Five quantum particles joined as a network of 7 bonds: bounds from springs

Five distinguishable particles of mass 1, except that numbers 3 and 5 have mass 4, move in the three-dimensional continuum at zero total momentum. They are bonded along 13, 14, 15, 23, 24, 25, 35, and H = Σpᵢ²/2mᵢ + Σ_bonds v(r), with ħ = 1. Bound the ground-state energy E for v = −1/r and v = r⁴.

Bounds are rounded outwards (lower ones down, upper ones up), and the constants in their formulas in the safe direction; error margins can move even an exact value by one in its last digit. Percentages come from the printed numbers.

If the kinetic energy is at least Σap², with each p conjugate to its bond, then E is at least the sum of the lowest levels e(a) of ap² + v. The naive split divides each particle's 1/2m equally among its bonds. Any springs kr²/2 on the bonds give a split that wastes nothing: if their ground state has ⟨r²⟩ = (3/2)D on a bond, then a = kD²/2 and p = Σₗ⟨rₗ·r⟩pₗ/⟨r²⟩ (optimized Hall–Post). In the tables D, a and e are rounded down in turn, and sums count each bond of a row. For k = 1 the normal modes' z = ω² solve (z − 1)(z − 3)(2z² − 11z + 11) = 0, and are 1, 1.31, 3, 4.19, so Σω = ΣD ≈ 5.924.
bonds | naive a | D | a
13, 15, 23, 25 | 1/6 + 1/24 = 5/24 | 0.79312 | 0.31451
14, 24 | 1/6 + 1/4 = 5/12 | 1.12589 | 0.63381
35 | 1/24 + 1/24 = 1/12 | 0.49999 | 0.12499

For v = −1/r, scaling gives e(a) = −0.25/a. The best springs obey k ∝ 1/D^(3/2), solved by iteration (0.04 s) and rounded.
bond | naive e | e at k = 1 | tuned k | D | a | e
13 (×4) | −1.2000 | −0.7949 | 0.25 | 1.5963 | 0.3185 | −0.7850
14 (×2) | −0.6000 | −0.3945 | 0.069 | 3.7642 | 0.4888 | −0.5115
35 | −3.0000 | −2.0002 | 1 | 0.6324 | 0.1999 | −1.2507
Summing over bonds gives E ≥ −9.0000 (naive), −5.9688 (k = 1) and −5.4137 (tuned k). Parabolas α + 1.36 kr²/2 that touch v lie above it, so envelope theory gives Σα + (3/2)Σω ≤ −7.2128 + 4.1224 × √1.36, and E ≤ −2.4052. A Gaussian with variances sD has ⟨H⟩ ≤ 1.0306/s − 4.3518/√s, so E ≤ −4.5939 at s = 0.224. Write it as exp(−ρ²/4s). Any function of this hyperradius ρ sees at most −0.34354∇² − 14.109/ρ in 12 dimensions, the operator that reproduces those terms, so E ≤ −4.7888. A sum of 50 Gaussians reaches −5.1146 (5.0 s).
Thus −5.4137 ≤ E ≤ −5.1146. Relative to the best upper bound, the three splits fall short by 76%, 17% and 5.8%, and the envelope misses by 53%. Tuning the springs closes 65% of the gap left at k = 1.

For v = r⁴, scaling gives e(a) ≥ 3.79967 a^(2/3). The best springs obey k ∝ D, solved by iteration (0.03 s) and rounded.
bond | naive e | e at k = 1 | tuned k | D | a | e
13 (×4) | 1.335 | 1.7572 | 0.78 | 0.89379 | 0.31155 | 1.7462
14 (×2) | 2.119 | 2.8036 | 1 | 1.15339 | 0.66515 | 2.8952
35 | 0.724 | 0.9498 | 0.54 | 0.61545 | 0.10227 | 0.8309
Summing over bonds gives E ≥ 10.302 (naive), 13.5858 (k = 1) and 13.6061 (tuned k). Parabolas α + 3.62 kr²/2 that touch v lie below it, so envelope theory gives Σα + (3/2)Σω ≥ −3.871 + 8.141 × √3.62, and E ≥ 11.618. A Gaussian with variances sD has ⟨H⟩ ≤ 2.0355/s + 93.524 s², so E ≤ 13.779 at s = 0.222. Functions of its hyperradius see at most −0.67850∇² + 0.55670 ρ⁴ in 12 dimensions, so E ≤ 13.714. A sum of 50 Gaussians reaches 13.659 (1.6 s).
Thus 13.6061 ≤ E ≤ 13.659. Relative to the best upper bound, the three splits fall short by 25%, 0.54% and 0.39%, and the envelope misses by 15%. Tuning the springs closes 28% of the gap left at k = 1.